The anatomy of a DQG certificate for H₂CNNH₂ with C–H2 at 1.6 Å, (6e, 6o)

The model geometry is C1, with these bond lengths in Å: C–N1 1.26; N1–N2 1.34; C–H1 1.07; C–H2 1.09; N2–H3 1.02; N2–H4 1.01. Angles: N2–N1–C 121°, H1–C–N1 118°, H2–C–N1 124°, H3–N2–N1 118°, H4–N2–N1 113°. Dihedrals: N2–N1–C–H1 175°, H2–C–N1–N2 −4°, H3–N2–N1–C 17°, H4–N2–N1–C 157°. From there C–H2 is set to 1.6 Å, the pieces moving rigidly. H is the Coulomb Hamiltonian of 6 electrons in the 6 natural orbitals of a singlet CASSCF/cc-pVDZ solution, with 9 inner orbitals kept full. This finite model is defined by its integrals in double precision, and its lower bounds say nothing about the continuum.

Orbitals (main atomic weights):
1: σ(N1–N2); N1 2p 43%, N2 2p 41%
2: σ(C–H2); H2 1s 50%, C 2p 36%
3: π(C–N1); C 2p 50%, N1 2p 47%
4: π*(C–N1); C 2p 49%, N1 2p 46%
5: σ*(C–H2); H2 1s 48%, C 2p 32%
6: σ*(N1–N2); N1 2p 35%, N2 2p 33%

The determinant Φ with occupations |222000⟩ lies at −148.9677 hartree. E is H's lowest singlet eigenvalue, in millihartree (mEh) from there, and −E will be called the correlation energy. Which spin and symmetry blocks of the D, Q and G conditions carry the lower bound, and which squares hold its slack?

Energy bounds are rounded outwards (lower ones down, upper ones up). The gaps and percentages that follow come from the printed numbers, except the channels' shares in Φ and Ψ, which are rounded to add up to 100%.

⟨H⟩ is linear in the one- and two-electron density matrices (the moments), so its minimum under conditions that every state obeys is a lower bound, here certified in interval arithmetic. The minimizing moments are called the optimum. With annihilators a, occupations n = a†a and their total N, ⟨B†B⟩ ≥ 0 for any linear combination B of monomials aa (D), a†a† (Q) or a†a (G). For aaa (T1) or a†aa (T2), the three-electron terms cancel in ⟨B†B + BB†⟩ ≥ 0. T2′ is ⟨B†B + CC†⟩ ≥ 0, where C is of type a†aa and B adds single annihilators to it. The moments are spin-invariant, and obey the sum rules ⟨X(N − 6)⟩ = ⟨XS_z⟩ = 0 for X = 1 or a†a. So the 6 electrons form 6 singlet and 9 triplet pairs, as do the 6 holes. The singlet operators are P(p,q) = (a_p↑a_q↓ + a_q↑a_p↓)/√2, P(p,p) = a_p↑a_p↓ and C(p,q) = (a†_p↑a_q↑ + a†_p↓a_q↓)/√2, and the triplets are represented by R(p,q) = a_p↑a_q↑ and M(p,q) = a†_p↑a_q↓. Each condition thus splits into a singlet and a triplet channel, which are matrices with a row for each operator.

Full CI (175 singlet functions) gives a state Ψ with the leading weights |222000⟩ 0.912, |220200⟩ 0.037, |202020⟩ 0.033, |022002⟩ 0.0074, |211110⟩ 0.0036, |121101⟩ 0.0019 and occupations 1.981, 1.924, 1.914, 0.086, 0.077, 0.019. Ψ proves E ≤ −91.2493 and is numerically exact, so a lower bound's gap to that is its own slack. DQG gives E ≥ −97.06 in 0.2 s, a gap of 5.8107 mEh, or 6.4% of the correlation energy.

The multipliers found write H − L = Σ w B†B, with L the bound and w ≥ 0 in mEh, up to the sum rules and the spin average. So in Φ the squares add up to −L = 97.06 mEh. These are the largest, with the leading terms of each normalized B (all such details are uncertified).
block | terms of B that annihilate Φ | its other terms | w | ⟨B†B⟩ in Φ | product
G singlet | 0.92 C(1,6) + 0.23 C(3,4) − 0.15 C(5,5) + … | −0.15 C(2,2) + 0.10 C(6,1) + 0.09 C(3,3) + 0.08 C(4,3) + 0.06 C(1,1) + … | 1233 | 0.017 | 21.0
G singlet | 0.73 C(2,5) − 0.38 C(3,4) + 0.29 C(4,4) + … | 0.27 C(3,3) − 0.21 C(2,2) + 0.16 C(5,2) − 0.12 C(4,3) − 0.06 C(1,1) + … | 504 | 0.039 | 19.7
G triplet | 0.72 M(2,5) + 0.38 M(1,1) + 0.34 M(6,6) + … | −0.15 M(5,2) + 0.08 M(4,3) + … | 492 | 0.029 | 14.3
G triplet | 0.99 M(1,6) + … | −0.10 M(6,1) − 0.04 M(4,3) + … | 735 | 0.011 | 8.09
That is 65% of the sum.

In Ψ they add up to the gap, and the bound would be exact if every B annihilated Ψ. These are the largest there.
block | terms of B that annihilate Φ | its other terms | w | ⟨B†B⟩ in Ψ | product
G singlet | 0.68 C(1,3) − 0.35 C(4,6) + 0.30 C(6,4) + … | −0.08 C(1,1) + 0.04 C(3,3) + 0.03 C(2,2) + 0.02 C(4,3) + … | 110 | 0.0058 | 0.638
G singlet | 0.69 C(3,4) + 0.33 C(4,4) − 0.26 C(6,6) + … | 0.34 C(3,3) − 0.31 C(1,1) + 0.13 C(4,3) + … | 327 | 0.0017 | 0.556
G singlet | 0.44 C(3,2) − 0.44 C(4,5) − 0.38 C(2,3) + … | 0.19 C(3,3) − 0.14 C(2,2) − 0.05 C(1,1) − 0.04 C(5,2) + … | 48.4 | 0.011 | 0.532
G singlet | 0.49 C(6,6) − 0.40 C(5,5) + 0.33 C(3,4) + … | 0.47 C(1,1) − 0.39 C(2,2) − 0.08 C(3,3) + … | 1286 | 0.00039 | 0.502
That is 38% of the sum.

Each channel's share of those two sums, over all its squares before rounding, and the bound without it:
channel | rows | in Φ | in Ψ | E ≥ without it | factor on the gap
D singlet | 21 | 6% | 4% | −99.46 | ×1.41
D triplet | 15 | < 1% | 5% | −97.09 | ×1.01
Q singlet | 21 | 5% | 7% | −98.77 | ×1.29
Q triplet | 15 | < 1% | 5% | −97.11 | ×1.01
G singlet | 36 | 55% | 61% | −228.0 | ×23.5
G triplet | 36 | 34% | 18% | −103.63 | ×2.13

Without the G singlet, the optimum violates G, for example on orbitals 3 [π(C–N1)], 4 [π*(C–N1)], 5 [σ*(C–H2)] and 6 [σ*(N1–N2)]. Take B₁ = n₅↑, B₂ = n₆↓ and B₃ = a†₃↑a₄↑.
rounded mean of | Ψ | optimum
B₁†B₁ = n₅↑ | 0.038 | 0.183
B₂†B₂ = n₆↓ | 0.009 | 0.165
B₃†B₃ = (1−n₃↑)n₄↑ = n₄↑ − n₃↑n₄↑ | 0.041 | 0.102
B₁†B₂ = n₅↑n₆↓ | 0.000 | 0.159
B₁†B₃ = n₅↑a†₃↑a₄↑ | 0.000 | 0.077
B₂†B₃ = n₆↓a†₃↑a₄↑ | 0.000 | −0.076
For B = B₁ − B₂ − B₃, the last column gives ⟨B†B⟩ = 0.183 + 0.165 + 0.102 − 2×0.159 − 2×0.077 − 2×0.076 = −0.174, against 0.088 in Ψ.

Without the G triplet, the optimum violates G, for example on orbitals 2 [σ(C–H2)], 3 [π(C–N1)], 4 [π*(C–N1)] and 5 [σ*(C–H2)]. Take B₁ = a†₅↑a₂↓, B₂ = a†₄↑a₃↓ and B₃ = a†₂↑a₅↓.
rounded mean of | Ψ | optimum
B₁†B₁ = n₂↓(1−n₅↑) = n₂↓ − n₂↓n₅↑ | 0.960 | 0.958
B₂†B₂ = n₃↓(1−n₄↑) = n₃↓ − n₃↓n₄↑ | 0.955 | 0.951
B₃†B₃ = (1−n₂↑)n₅↓ = n₅↓ − n₂↑n₅↓ | 0.037 | 0.040
B₁†B₂ = a†₂↓a₅↑a†₄↑a₃↓ = −a†₂↓a†₄↑a₅↑a₃↓ | −0.012 | −0.004
B₁†B₃ = a†₂↓a₅↑a†₂↑a₅↓ = −a†₂↑a†₂↓a₅↓a₅↑ | 0.184 | 0.196
B₂†B₃ = a†₃↓a₄↑a†₂↑a₅↓ = −a†₂↑a†₃↓a₅↓a₄↑ | −0.030 | −0.118
For B = B₁ − B₂ − 6B₃, the last column gives ⟨B†B⟩ = 0.958 + 0.951 + 36×0.040 + 2×0.004 − 12×0.196 − 12×0.118 = −0.411, against 0.703 in Ψ.

Without the D singlet, the optimum violates D, for example on orbitals 3 [π(C–N1)], 4 [π*(C–N1)] and 6 [σ*(N1–N2)]. Take B₁ = a₃↓a₃↑, B₂ = a₄↓a₄↑ and B₃ = a₆↓a₆↑.
rounded mean of | Ψ | optimum
B₁†B₁ = n₃↑n₃↓ | 0.954 | 0.951
B₂†B₂ = n₄↑n₄↓ | 0.040 | 0.045
B₃†B₃ = n₆↑n₆↓ | 0.008 | 0.010
B₁†B₂ = a†₃↑a†₃↓a₄↓a₄↑ | −0.193 | −0.201
B₁†B₃ = a†₃↑a†₃↓a₆↓a₆↑ | −0.005 | −0.039
B₂†B₃ = a†₄↑a†₄↓a₆↓a₆↑ | 0.001 | −0.009
For B = B₁ + 3B₂ + 3B₃, the last column gives ⟨B†B⟩ = 0.951 + 9×0.045 + 9×0.010 − 6×0.201 − 6×0.039 − 18×0.009 = −0.156, against 0.216 in Ψ.

Without the Q singlet, the optimum violates Q, for example on orbitals 2 [σ(C–H2)], 3 [π(C–N1)] and 4 [π*(C–N1)]. Take B₁ = a†₄↑a†₄↓, B₂ = a†₃↑a†₃↓ and B₃ = a†₂↑a†₂↓.
rounded mean of | Ψ | optimum
B₁†B₁ = (1−n₄↑)(1−n₄↓) = 1 − n₄↑ − n₄↓ + n₄↑n₄↓ | 0.954 | 0.952
B₂†B₂ = (1−n₃↑)(1−n₃↓) = 1 − n₃↑ − n₃↓ + n₃↑n₃↓ | 0.039 | 0.042
B₃†B₃ = (1−n₂↑)(1−n₂↓) = 1 − n₂↑ − n₂↓ + n₂↑n₂↓ | 0.036 | 0.039
B₁†B₂ = a₄↓a₄↑a†₃↑a†₃↓ = a†₃↑a†₃↓a₄↓a₄↑ | −0.193 | −0.199
B₁†B₃ = a₄↓a₄↑a†₂↑a†₂↓ = a†₂↑a†₂↓a₄↓a₄↑ | −0.010 | −0.041
B₂†B₃ = a₃↓a₃↑a†₂↑a†₂↓ = a†₂↑a†₂↓a₃↓a₃↑ | 0.003 | −0.015
For B = B₁ + 4B₂ + 2B₃, the last column gives ⟨B†B⟩ = 0.952 + 16×0.042 + 4×0.039 − 8×0.199 − 4×0.041 − 16×0.015 = −0.216, against 0.186 in Ψ.

Adding three-index channels to DQG, one at a time:
added | rows | E ≥ | gap closed | seconds
T1 doublet | 70 | −92.235 | 83% | 0.3
T1 quartet | 20 | −96.14 | 16% | 0.2
T2′ doublet | 222 | −91.3897 | 98% | 1.3
T2′ quartet | 90 | −92.281 | 82% | 0.3
all four | 402 | −91.3880 | 98% | 1.6